Casimir bounds for Mn₁₂Cu₂ as a 14-site fragment of the triangular lattice

Sites 1…5, 7, 8, 10…14 are Mn²⁺ (s = 5/2); sites 6, 9 are Cu²⁺ (s = 1/2). H = Σ J Sᵢ·Sⱼ over 27 bonds (model values, cm⁻¹):
J = 20 on 1–6, 2–6, 4–9, 5–9, 6–7, 6–10, 6–11, 8–9, 9–13, 9–14
J = 4 on the path 1–2–…–5, the path 10–11–…–14, 2–7, 3–7, 3–8, 4–8, 7–8, 7–11, 7–12, 8–12, 8–13
Bound E₀, the lowest of its 8.7×10⁹ energies, by splitting H into solvable pieces.

Bounds, including those in the coupled state's steps, are rounded outwards (lower ones down, upper ones up). Gaps, the slack and its shares come from the printed numbers.

If H is a sum of pieces, E₀ is at least the sum of their lowest eigenvalues. S(A) sums the spins on the sites A, so S(A)² = Σ s(s+1) + 2Σ Sᵢ·Sⱼ. Two such spins of sizes a and b, coupled to c (written a ⊗ b → c), have S(A)·S(B) = [c(c+1) − a(a+1) − b(b+1)]/2. Images are under the 4 symmetries generated by (1 5)(2 4)(6 9)(7 8)(10 14)(11 13) and (1 10)(2 11)(3 12)(4 13)(5 14).

Minimizing each bond, E₀ ≥ −17×4×(5/2)×(5/2 + 1) − 10×20×(1/2)×(5/2 + 1) = −945. That would need S₇·S(2,3,6,8,11,12) = −5×8.75 − 1.75 = −45.5, below its minimum −35.

A star is a site with some of its neighbours. A linear program shares the couplings among stars:
  2 S₇·S(2,3,6,8,11,12) ≥ −2×(5/2)×(13 + 1) = −70; likewise S₈·S(3,4,7,9,12,13)
  18 S₆·S(1,2,7,10,11) ≥ −18×(1/2)×(25/2 + 1) = −121.5; likewise S₉·S(4,5,8,13,14)
  2 S₂·S(1,3,6,7) ≥ −2×(5/2)×(8 + 1) = −45; likewise S₄·S(3,5,8,9), S₁₁·S(6,7,10,12) and S₁₃·S(8,9,12,14)
  2 S₃·S(2,4,7,8) ≥ −2×(5/2)×(10 + 1) = −55; likewise S₁₂·S(7,8,11,13)
  2 S₁·S(2,6) ≥ −2×(5/2)×(3 + 1) = −20; likewise S₅·S(4,9), S₁₀·S(6,11) and S₁₄·S(9,13)
Pairs in several pieces get their full J: 2×2 = 4 on 1–2, 2–3, 2–7, 3–7, 7–8; 18 + 2 = 20 on 1–6, 2–6, 6–7 (and pairs equivalent by symmetry). So E₀ ≥ −2×70 − 2×121.5 − 4×45 − 2×55 − 4×20 = −753. No weights do better: ⟨Sᵢ·Sⱼ⟩ = −8.625 on 1–2; −1.375 on 1–6, 2–6; −6.25 on 2–3, 2–7, 7–8; −7.5 on 3–7; −1.25 on 6–7 (and images) obeys all such inequalities at this energy. But it makes S(3,7,8)² = 26.25 + 2×(−2×7.5 − 6.25) = −16.25, below its minimum 0.75.

Adding triangles:
  16 S₆·S(1,2,7,10,11) ≥ −16×(1/2)×(25/2 + 1) = −108; likewise S₉·S(4,5,8,13,14)
  2 S(1,2,6)² ≥ 2×(1/2)×(3/2) = 1.5; likewise S(4,5,9)², S(6,10,11)² and S(9,13,14)²
  2 S(2,3,7)² ≥ 2×(1/2)×(3/2) = 1.5; likewise S(3,4,8)², S(7,11,12)² and S(8,12,13)²
  2 S₇·S(6,8) ≥ −2×(5/2)×(3 + 1) = −20; likewise S₈·S(7,9)
  2 S₆·S₇ ≥ −2×(1/2)×(5/2 + 1) = −3.5; likewise S₈·S₉
Pairs in several pieces get their full J: 16 + 4 = 20 on 1–6, 2–6; 16 + 2×2 = 20 on 6–7; 2×2 = 4 on 7–8 (and pairs equivalent by symmetry). Subtract the squares' s(s+1) terms, 8×0.75 + 40×8.75 = 356. So E₀ ≥ −2×108 + 4×1.5 + 4×1.5 − 2×20 − 2×3.5 − 356 = −607. Bicliques such as S(1,7)·S(2,6) gain nothing.

S(A)², S(B)² and S(A)·S(B) commute, so mixed pieces are solvable too, bonded or not:
  18.95 S₆·S(1,2,7,10,11) + 0.85 S(1,2,7,10,11)² is least at 1/2 ⊗ 11/2 → 5: 18.95×(−3.25) + 0.85×35.75 = −31.2 [2 images]
  −0.85 S(1,2)·S(6,10,11) + 0.2 S(1,2)² + 0.95 S(6,10,11)² is least at 1 ⊗ 1/2 → 3/2: −0.85×0.5 + 0.2×2 + 0.95×0.75 = 0.6875 [4 images]
  1.7 S(3,12)·S(7,8) + 2 S(7,8)² is least at 5 ⊗ 2 → 3: 1.7×(−12) + 2×6 = −8.4
  2.3 S₇·S(2,3) + 2 S(2,3)² is least at 5/2 ⊗ 2 → 1/2: 2.3×(−7) + 2×6 = −4.1 [4 images]
  −1.7 S₁·S₇ ≥ −1.7×(5/2)×(5/2) = −10.625; likewise S₅·S₈, S₇·S₁₀ and S₈·S₁₄
  1.05 S₆·S₇ ≥ −1.05×(1/2)×(5/2 + 1) = −1.8375; likewise S₈·S₉
Pairs in several pieces get their full J: 1.9 + 1.7 + 0.4 = 4 on 1–2; 18.95 + 1.9 − 0.85 = 20 on 1–6, 2–6; 1.7 − 1.7 = 0 on 1–7; 1.7 − 2×0.85 = 0 on 1–10, 1–11, 2–11; 2.3 + 1.7 = 4 on 2–7, 3–7; 18.95 + 1.05 = 20 on 6–7 (and pairs equivalent by symmetry). Subtract the squares' s(s+1) terms, 3.8×0.75 + 37.7×8.75 = 332.725. So E₀ ≥ −2×31.2 + 4×0.6875 − 8.4 − 4×4.1 − 4×10.625 − 2×1.8375 − 332.725 = −463.35.

Any state's mean energy bounds E₀ from above. A collinear state with 2, 4, 7, 9, 10, 12 down frustrates 1–6, 2–7, 3–8, 4–9, 6–11, 7–12, 8–13, 13–14 and gives −19×25 + 8×25 = −275. In a coupled state Sᵢ acts as gᵢS(A) (projection theorem), with g = 1 at first. Joining A to B adds the energy K times the product S(A)·S(B), where K = Σ J gᵢgⱼ over the bonds between them:
  Align S(1,7,10) to 15/2: g = 1/3.
  Align S(2,5,8) to 15/2: g = 1/3.
  Align S(3,9) to 3: g = 1/6 for s = 1/2 and 5/6 for s = 5/2.
  Align S(12,14) to 5: g = 1/2.
  S(3,9) with S₄, 3 ⊗ 5/2 → 7/2: product (15.75 − 12 − 8.75)/2 = −2.5, K = 4×(5/6) + 20×(1/6) = 20/3, energy −50/3; g scales by (12 − 2.5)/15.75 = 38/63 and 25/63.
  S(12,14) with S₁₃, 5 ⊗ 5/2 → 5/2: product (8.75 − 30 − 8.75)/2 = −15, K = 2×4×(1/2) = 4, energy −60; g scales by (30 − 15)/8.75 = 12/7 and −5/7.
  S₆ with S(12,13,14), 1/2 ⊗ 5/2 → 3: product (12 − 0.75 − 8.75)/2 = 1.25, K = 0, energy 0; g scales by (0.75 + 1.25)/12 = 1/6 and 5/6.
  S(2,5,8) with S(3,4,9), 15/2 ⊗ 7/2 → 4: product (20 − 63.75 − 15.75)/2 = −29.75, K = 2×4×(1/3)×(95/189) + 2×4×(1/3)×(25/63) + 2×20×(19/189)×(1/3) = 2120/567, energy −9010/81; g scales by (63.75 − 29.75)/20 = 17/10 and −7/10.
  S(6,12,13,14) with S₁₁, 3 ⊗ 5/2 → 7/2: product (15.75 − 12 − 8.75)/2 = −2.5, K = 20×(1/6) + 4×(5/7) = 130/21, energy −325/21; g scales by (12 − 2.5)/15.75 = 38/63 and 25/63.
  S(2,3,4,5,8,9) with S(6,11,12,13,14), 4 ⊗ 7/2 → 15/2: product (63.75 − 20 − 15.75)/2 = 14, K = 20×(19/189)×(17/30) + 4×(190/441)×(17/30) + 4×(−475/1323)×(17/30) + 20×(−475/1323)×(−19/270) + 20×(−19/270)×(190/441) < 1.20104, energy < 16.815; g scales by (20 + 14)/63.75 = 8/15 and 7/15.
  S(1,7,10) with S(2…6,8,9,11,12,13,14), 15/2 ⊗ 15/2 → 0: product (0 − 63.75 − 63.75)/2 = −63.75, K = 3×4×(68/225)×(1/3) + 3×20×(19/405)×(1/3) + 4×(−76/405)×(1/3) + 2×4×(5/27)×(1/3) + 4×(38/189)×(1/3) > 2.65885, energy < −169.501.
So E₀ ≤ −50/3 − 60 − 9010/81 − 325/21 + 16.815 − 169.501 < −356.06, with S = 0.

method | certified E₀ | relative gap to −410.44
27 bonds | ≥ −945.00 | 130%
+ 236 stars | ≥ −753.00 | 83%
+ 14 triangles | ≥ −607.00 | 48%
+ 15 bicliques | ≥ −607.00 | 48%
17 pieces as above | ≥ −463.35 | 13%
best mixed pieces found on pairs, ≤ 6 connected sites, stars or bicliques (0.5 s) | ≥ −445.90 | 8.6%
SDP, ⟨O†O⟩ ≥ 0 for O linear in the spins (29 moments, <0.1 s) | ≥ −584.80 | 42%
SDP, O quadratic (1086 moments, 1 s) | ≥ −418.12 | 1.9%
collinear | ≤ −275.00 | 33%
coupled | ≤ −356.06 | 13%
matrix-product state (80 multiplets kept, S = 1, 6 s) | ≤ −410.44 | 0

Uncertified ⟨Sᵢ·Sⱼ⟩, averaged over images, in the matrix-product state (coupled state in brackets): −6.14 (−5.45) on 1–2, −0.93 (−0.85) on 1–6, −5.55 (−4.09) on 2–3, 0.04 (0.08) on 2–6, −3.04 (−4.29) on 2–7, −1.72 (−0.46) on 3–7, −1.29 (−1.00) on 6–7, −6.03 (−6.42) on 7–8. The last split's slack, −410.44 + 463.35 = 52.91, divides among its pieces by how far their means in that state (from unrounded correlations) exceed their minima:
piece | mean | minimum | share with images
2.3 S₇·S(2,3) + 2 S(2,3)² | 1.83 | −4.1 | 45%
−0.85 S(1,2)·S(6,10,11) + 0.2 S(1,2)² + 0.95 S(6,10,11)² | 3.9 | 0.6875 | 24%
1.7 S(3,12)·S(7,8) + 2 S(7,8)² | −0.8 | −8.4 | 14%
−1.7 S₁·S₇ | −9.16 | −10.625 | 11%
18.95 S₆·S(1,2,7,10,11) + 0.85 S(1,2,7,10,11)² | −30.25 | −31.2 | 4%
1.05 S₆·S₇ | −1.36 | −1.8375 | 2%